A donor in a prolate valley

The masses along x, y and z are 1, 1 and 10. In effective atomic units H = ½p_x² + ½p_y² + 0.05p_z² − 1/r. Enclose E, the third level with L_z = m = 1 and even parity under z → −z, in the 3D continuum.

Bounds are rounded outwards (lower ones down, upper ones up). Gaps and percentages come from the printed numbers.

Lowering every inverse mass to 0.1 leaves a Coulomb level with n = 4, so E ≥ −1/(2·0.1·4²) ≥ −0.31250.

To prove E ≥ ε, show that H − ε has at most two negative eigenvalues. For a share t of the kinetic energy, write H − ε = [t(p² + λ²)/2 − 1/r] + W. The bracket is diagonal in the Sturmians, which are Coulomb functions with the common exponent λ and ⟨1/r⟩ = 1. Its entries are tλn − 1, with n = radial nodes + ℓ + 1, so only the first few are negative. W is a sum of squares ‖Xψ‖². Projecting each Xψ on a few Sturmians can only lower it, and leaves a finite matrix (Bazley–Fox).

Take t = 0.1, λ = 1.45 and ε = −0.10513, so that W = 0.45(p_x² + p_y²) + 0.000005. Drop the last term, which is positive. Let c₁ to c₉ be ψ's coefficients on (nℓ) = 2p, 3p, 4p, 4f, 5p, 5f, 6p, 6f, 6h. The bracket is nonnegative on all others, and on these it gives
  −0.71c₁² − 0.565c₂² − 0.42c₃² − 0.42c₄² − 0.275c₅² − 0.275c₆² − 0.13c₇² − 0.13c₈² − 0.13c₉².
Projected on n ≤ 5, the term in p_x² + p_y² adds
  1.033(c₁ + (9/19)c₂ − (2√10/95)c₃ + 0.3727c₄ − (√5/19)c₅ + (4√30/133)c₆ − (√35/95)c₇ + 0.06989c₈)²
  + 1.236(c₂ + (√10/6)c₃ − (√15/126)c₄ − (√5/9)c₅ + (4√30/63)c₆ − (√35/45)c₇ + (4√15/105)c₈)²
  + 1.305(c₃ − (√6/42)c₄ + (4√2/15)c₅ − (2√3/105)c₆ − (√14/15)c₇ + (4√6/35)c₈)²
  + 1.156(c₄ + (5√2/62)c₆ − (7/62)c₈ + (5√14/31)c₉)²
  + 0.9744(c₅ − (√6/28)c₆ + (2√7/7)c₇ − (3√3/28)c₈)²
  + 0.4510(c₆ + (√2/3)c₈ − (√7/15)c₉)²
  + 0.3263(c₇)²
  + 0.3263(c₈)²
  + 0.3263(c₉)².
The sum has the diagonal 0.323, 0.903, 1.23, 0.885, 0.976, 0.377, 0.860, 0.479, 0.631. Eliminating c₉ down to c₁ gives the pivots 0.631, 0.458, 0.716, 0.208, 0.250, −0.103, 0.406, −1.60, 0.622. With only two negative pivots, E ≥ −0.10513.

Now every square is projected on n ≤ N + 1 and ℓ ≤ max ℓ + 1. The upper bound is Rayleigh–Ritz's on n ≤ N, with its own λ, and both are checked in interval arithmetic.
N | max ℓ | functions | λ | t | lower | upper | gap/binding | seconds, given λ
4 | 3 | 4 | 1.5 | 0.096 | −0.109 | −0.049 | 0.91 | 0.04
6 | 5 | 9 | 1.2 | 0.099 | −0.087 | −0.0588 | 0.43 | 0.04
8 | 7 | 16 | 1 | 0.099 | −0.0743 | −0.0621 | 0.19 | 0.04
11 | 10 | 30 | 1.2 | 0.093 | −0.0671 | −0.06474 | 0.036 | 0.04
15 | 11 | 54 | 1.2 | 0.091 | −0.06587 | −0.06541 | 0.0070 | 0.05
21 | 13 | 98 | 1.2 | 0.091 | −0.065694 | −0.065567 | 0.0019 | 0.06
29 | 16 | 168 | 1 | 0.099 | −0.065651 | −0.065615 | 5.5e-4 | 0.1
41 | 20 | 310 | 1 | 0.099 | −0.0656368 | −0.0656340 | 4.3e-5 | 0.2
57 | 25 | 572 | 1.2 | 0.091 | −0.065635713 | −0.065635663 | 7.6e-7 | 0.7
λ and t are only roughly tuned in each row, so a row can do worse than an earlier bound. The binding energy obeys 0.065635663 ≤ −E ≤ 0.065635713, and relative gaps use its lower end. The earlier lower bounds fall short of the best upper one by 376% (heaviest mass) and 60% (the worked projection).

At N = 41 and ε = −0.0656368, W = 0.4505(p_x² + p_y²) + 0.0005p_z² + 0.0161368. Without the term in p_x² + p_y², the bound is −0.32; without p_z², the bound is −0.06583.

Keeping only the lowest angular momenta, at N = 41 and the same λ, with t searched afresh:
max ℓ | its weight in ψ at N = 57 (uncertified) | lower | upper
1 | 0.0986 | none found | −0.0381
3 | 0.5791 | none found | −0.0521
5 | 0.2404 | none found | −0.0608
7 | 0.0621 | −0.0700 | −0.0639
9 | 0.0148 | −0.0667 | −0.06501

The best Ritz function's moments (uncertified) are ⟨1/r⟩ ≈ 0.131, ⟨x² + y²⟩ ≈ 76.8, ⟨z²⟩ ≈ 28.1, ⟨p_x² + p_y²⟩ ≈ 0.0941 and ⟨p_z²⟩ ≈ 0.372.

Other levels, bounded the same way:
sector | level | lower | upper | level − E ≥ | ≤
m = 0, even in z | 1 | −0.922393 | −0.922383 | −0.856758 | −0.856747
m = 0, odd in z | 1 | −0.395371 | −0.395356 | −0.329736 | −0.329720
m = 1, odd in z | 1 | −0.117343 | −0.117339 | −0.051708 | −0.051703
m = 1, even in z | 1 | −0.173774 | −0.173772 | −0.108139 | −0.108136

Varying the mass along z:
mass along z | binding at least | at most
3 | 0.048223 | 0.048225
7 | 0.059861 | 0.059864
10 | 0.065635 | 0.065636
14 | 0.072566 | 0.072570